The mixture A₄B₄ in a one-dimensional trap, with contact forces

Four bosons A of mass 1 and four bosons B of mass 1 move in ℝ, each with p²/2m + ½mx² (ħ = ω = 1). A pair at distance r has V = 0.5δ(r) for AA, V = −0.25δ(r) for AB and V = −0.25δ(r) for BB. E is the ground-state energy.

Bounds, including those on the pairs' levels, are rounded outwards (lower ones down, upper ones up). The gap and percentages come from the printed numbers.

The total mass is 4 + 4 = 8. Post's identity makes H − 1/2 a sum of pair terms ½wp² + ½kr² + V, with k = mm′/8 and w = (m + m′)²/(8mm′). For gδ(r) the lowest level is η√(wk), where 2Γ(¾ − η/2)/Γ(¼ − η/2) = −γ and γ = g/(w³k)^¼.
pair | number | k | w | √(wk) | γ | η | level ≥
AA | 6 | 1/8 | 1/2 | 0.2500 | 1.414 | 0.9874 | 0.2468
AB | 16 | 1/8 | 1/2 | 0.25000 | −0.70711 | −0.02965 | −0.0075
BB | 6 | 1/8 | 1/2 | 0.25000 | −0.70711 | −0.02965 | −0.0075
So E ≥ 0.5 + 6 × 0.2468 − 16 × 0.0075 − 6 × 0.0075 = 1.8158.

The internal kinetic energy of A₄ and B₄ can be reshared, since any normalized mix of pᵢ − P/N, pⱼ − P′/N′ and two species' relative momentum is conjugate to r, with P and P′ their total momenta. A share s from N bosons of total mass M gives like pairs w = 4s/M, and n unlike pairs √w = Σ√(s(N − 1)²/Mn) + √((M + M′)²/8MM′n). A gives 0.33 (was 1/2) to AA and 0.67 (was 1/2) to AB; B gives 0.48 (was 1/2) to AB and 0.52 (was 1/2) to BB (20 ms to optimize).
pair | w, rounded down | √(wk) | γ | η | level ≥
AA | 0.33 × 1 ≥ 0.33000 | 0.2031 | 1.931 | 1.0743 | 0.2181
AB | [√(0.67 × 9/64) + √(0.48 × 9/64) + √(1/32)]² ≥ 0.55284 | 0.2629 | −0.6558 | 0.0189 | 0.0049
BB | 0.52 × 1 ≥ 0.52000 | 0.2550 | −0.68661 | −0.0101 | −0.0026
Now E ≥ 0.5 + 6 × 0.2181 + 16 × 0.0049 − 6 × 0.0026 = 1.8714.

From above take exp(−½Σar²), with a = 0.049 for AA, 0.18 for AB and 0.2 for BB. A pair has ⟨r²⟩ = (1/2)R and ⟨δ⟩ = 1/√(πR), where R is its resistance in a network of conductances a. Modes within A have stiffness 4 × 0.049 + 4 × 0.18 = 0.916 and within B have stiffness 4 × 0.18 + 4 × 0.2 = 1.52. Energies are rounded up.
pair | R | (1/4)a(1/m + 1/m′) | (1/4)kR | ⟨V⟩ | all such pairs
AA | 2/0.916 ≈ 2.183 | 0.0245 | 0.0683 | 0.1910 | 1.7028
AB | (3/4)/0.916 + (3/4)/1.52 + 1/2.880 ≈ 1.6594 | 0.0900 | 0.0519 | −0.1094 | 0.5200
BB | 2/1.52 ≈ 1.316 | 0.1000 | 0.0412 | −0.1229 | 0.1098
With the centre of mass, E ≤ 2.8326.

So 1.8714 ≤ E ≤ 2.8326. The gap 0.9612 is 26% of the trial state's Σ|⟨V⟩| = 3.63, and resharing closed 5% of Post's. Gaussians of the unrounded widths overshoot the reshared levels by totals of 0.4739 for AA, 0.3342 for AB and 0.1182 for BB, leaving 0.0349 for the trial state's extra kinetic energy and rounding. Attraction wins, as E is below the free 4.

Changing only AB gives:
V for AB | A's share to AB | Post | reshared | upper
0.25δ(r) | 0.43 | 5.161 | 5.258 | 5.926
−0.125δ(r) | 0.56 | 3.017 | 3.051 | 3.673
−0.5δ(r) | 0.81 | −1.663 | −1.103 | 0.950